Magnetization steps of spins 1/2 on an elongated hexagonal pyramid

All 13 sites have spin s = 1/2. H = Σ J Sᵢ·Sⱼ over 24 bonds:
J = 1 on the path 1–2–…–6, the path 7–8–…–12, 1–6, 1–7, 1–13, 2–8, 2–13, 3–9, 3–13, 4–10, 4–13, 5–11, 5–13, 6–12, 6–13, 7–12
Bound the lowest energy E(S) of each total spin. With M the total Sᶻ, which M are provably the ground state's in H − hM?

Bounds on E(S) are rounded outwards (lower ones down, upper ones up), and the largest ε is rounded up. Gaps, steps and percentages come from the printed numbers.

The polarized state has E(13/2) = 24×0.25 = 6. A magnon Σ uᵢS⁻ᵢ lowers this by ε if εuᵢ = Σⱼ J sⱼ(uᵢ − uⱼ). Here Σⱼ J sⱼ is 2 on {1…6}, 1.5 on {7…12} and 3 on {13}, which leads to ε(ε² − (5/2)ε + 5/4)²(ε² − (9/2)ε + 13/4)(ε² − (9/2)ε + 19/4)²(ε² − (11/2)ε + 29/4) = 0. The largest ε is the top root of ε² − (9/2)ε + 13/4, just under 3.5963. Magnons are bosons whose hard cores and SᶻSᶻ repulsion (J > 0) only raise the energy, so E(13/2 − k) ≥ 6 − 3.5963k, and ε is the saturation field.

For S = 5/2, split H − 1.5M into solvable pieces and their symmetry images, whose minima add up to a lower bound. S(A) sums the spins on the sites A, and a ⊗ b → c gives the sizes of two spins and of their sum. M′ is a piece's own M:
  0.25 S₇·S₈ − 0.25M′ is least at 1/2 ⊗ 1/2 → 0: 0.25×(−0.75) − 0.25×0 = −0.1875; likewise S₇·S₁₂, S₈·S₉, S₉·S₁₀, S₁₀·S₁₁ and S₁₁·S₁₂
  0.125 S₇·S(8,12) is least at 1/2 ⊗ 1 → 1/2: 0.125×(−1) = −0.125; likewise S₈·S(7,9), S₉·S(8,10), S₁₀·S(9,11), S₁₁·S(10,12) and S₁₂·S(7,11)
  0.25 S(1,2,13)² − 0.25M′ is least at spin 1/2: 0.25×0.75 − 0.25×(1/2) = 0.0625; likewise S(1,6,13)², S(2,3,13)², S(3,4,13)², S(4,5,13)² and S(5,6,13)²
  0.5 S(1,8)·S(2,7) − 0.5M′ is least at 1 ⊗ 1 → 0: 0.5×(−2) − 0.5×0 = −1 [6 images]
Bonds in several pieces get their full J: 2×0.5 = 1 on 1–2, 1–7, 1–13; 0.5 + 0.25 + 2×0.125 = 1 on 7–8 (and bonds equivalent by symmetry). The pieces' fields total 2×0.5 + 2×0.25 = 1.5 on 1…12; 6×0.25 = 1.5 on 13. Subtract the squares' s(s+1) terms, 3.375. The sum is −6×0.1875 − 6×0.125 + 6×0.0625 − 6×1 − 3.375 = −10.875, so at M = S, E(S) ≥ −10.875 + 1.5S.

A moment bound minimizes ⟨H⟩ requiring only ⟨O†O⟩ ≥ 0 for spin polynomials O of a given degree (at degree 3, scalars and vectors on connected sites), and that S² acts as S(S+1) in the moments used. From degree 2 it also uses two facts about a sector's lowest state: ⟨[H, Sᵢ·Sⱼ×Sₖ]⟩ = 0, and ⟨[O, [H, O]]⟩ ≥ 0 for O = Σ c Sᵢ·Sⱼ. At S = 5/2 the sizes are 12 (<0.1 s), 224 (0.2 s) and 1033 (1 s) moments. Certified bounds on E(S), with the pieces retuned for each S:
S | multiplets | magnons ≥ | pieces ≥ | degree 1 ≥ | degree 2 ≥ | degree 3 ≥ | trial ≤
11/2 | 12 | 2.403 | 1.772 | −5.032 | 2.402 | 2.403 | 2.404
9/2 | 65 | −1.193 | −1.500 | −7.782 | −0.512 | −0.409 | −0.386
7/2 | 208 | −4.789 | −4.500 | −10.032 | −3.098 | −2.963 | −2.865
5/2 | 429 | −8.386 | −7.125 | −11.782 | −5.090 | −4.965 | −4.828
3/2 | 572 | −11.982 | −8.500 | −13.032 | −6.505 | −6.393 | −6.265
1/2 | 429 | −15.578 | −9.000 | −13.782 | −7.329 | −7.226 | −7.190

Relative to the spectrum's width, about 6 + 7.19 = 13.19, the worst gaps to the trial energies are 64% for magnons (at S = 1/2), 17% for pieces (at S = 5/2), 56% for degree 1 (at S = 11/2), 2.0% for degree 2 (at S = 5/2) and 1.0% for degree 3 (at S = 5/2).

M = S is lowest wherever its trial energy − hS is below the lower bound − hS′ of every other spin S′. That proves these steps below saturation:
  M = 1/2 between h = 0 and −6.393 + 7.19 = 0.797
  M = 3/2 between h = −6.265 + 7.226 = 0.961 and −4.965 + 6.265 = 1.3
  M = 5/2 between h = −4.828 + 6.393 = 1.565 and −2.963 + 4.828 = 1.865
  M = 7/2 between h = −2.865 + 4.965 = 2.1 and −0.409 + 2.865 = 2.456
  M = 9/2 between h = −0.386 + 2.963 = 2.577 and 2.403 + 0.386 = 2.789
  M = 11/2 between h = 2.404 + 0.409 = 2.813 and 6 − 2.404 = 3.596
The widest of these, at 1/13 of the full M, spans 22% of the saturation field.